Squares of differential operators for a position-dependent mass

(a) On the line, with p = −i d/dx, let H = (1/2)px²p + p² + (1/2)x⁴ − x². Enclose E₀, the infimum of ⟨H⟩.
(b) As in (a), with H = (1/2)px²p + p² + 6x⁴ − x².

Bounds are rounded outwards (lower ones down, upper ones up). Gaps and percentages come from the rounded numbers as printed.

(a) H is real, so take ψ real. Products are reduced by parts: ∫fψψ′ = −½∫f′ψ².

The squares
  (1/2)‖x²ψ − (5/4)ψ‖² = ⟨(1/2)x⁴ − (5/4)x² + 25/32⟩
  (1/2)‖xψ′‖² = ⟨(1/2)px²p⟩
  ‖ψ′ + (1/2)xψ‖² = ⟨p² + (1/4)x² − 1/2⟩
add up to ⟨H + 9/32⟩, so E₀ ≥ −9/32 > −0.282.

Mixing xψ′ into the squares does better:
  (1/2)‖x²ψ + xψ′ − (1/10)ψ‖² = ⟨(1/2)px²p + (1/2)x⁴ − (8/5)x² + 11/200⟩
  ‖ψ′ + (3/4)xψ‖² = ⟨p² + (9/16)x² − 3/4⟩
  (3/80)‖xψ‖² = ⟨(3/80)x²⟩
These add up to ⟨H − 139/200⟩, so E₀ ≥ 139/200 = 0.695.

The state e^(−2x²/5) has ⟨px²p⟩ = 3/4, ⟨p²⟩ = 2/5, ⟨x⁴⟩ = 75/64 and ⟨x²⟩ = 5/8, so E₀ ≤ 3/8 + 2/5 + 75/128 − 5/8 = 471/640 < 0.736.

So 0.695 ≤ E₀ ≤ 0.736, a gap of 4.2% of the height above the least value of H's Weyl symbol (0.978). Numerically (uncertified) E₀ ≈ 0.7278. On the same scale the lower bounds −0.282 and 0.695 miss it by 103% and 3.4%, and the upper by 0.84%.

(b) The squares
  6‖x²ψ − (3/10)ψ‖² = ⟨6x⁴ − (18/5)x² + 27/50⟩
  (1/2)‖xψ′‖² = ⟨(1/2)px²p⟩
  ‖ψ′ + (8/5)xψ‖² = ⟨p² + (64/25)x² − 8/5⟩
  (1/25)‖xψ‖² = ⟨(1/25)x²⟩
add up to ⟨H − 53/50⟩, so E₀ ≥ 53/50 = 1.06.

Mixing xψ′ into the squares does better:
  6‖x²ψ + (17/60)xψ′ − (1/15)ψ‖² = ⟨(289/600)px²p + 6x⁴ − (59/10)x² + 7/50⟩
  (11/600)‖xψ′ − (7/11)ψ‖² = ⟨(11/600)px²p + 21/1100⟩
  ‖ψ′ + (11/5)xψ‖² = ⟨p² + (121/25)x² − 11/5⟩
  (3/50)‖xψ‖² = ⟨(3/50)x²⟩
These add up to ⟨H − 449/220⟩, so E₀ ≥ 449/220 > 2.040.

The state e^(−5x²/4) has ⟨px²p⟩ = 3/4, ⟨p²⟩ = 5/4, ⟨x⁴⟩ = 3/25 and ⟨x²⟩ = 1/5, so E₀ ≤ 3/8 + 5/4 + 18/25 − 1/5 = 429/200 = 2.145.

So 2.040 ≤ E₀ ≤ 2.145, a gap of 5.4% of the height above the least value of H's Weyl symbol (1.93). Numerically (uncertified) E₀ ≈ 2.1355. On the same scale the lower bounds 1.060 and 2.040 miss it by 56% and 4.9%, and the upper by 0.49%.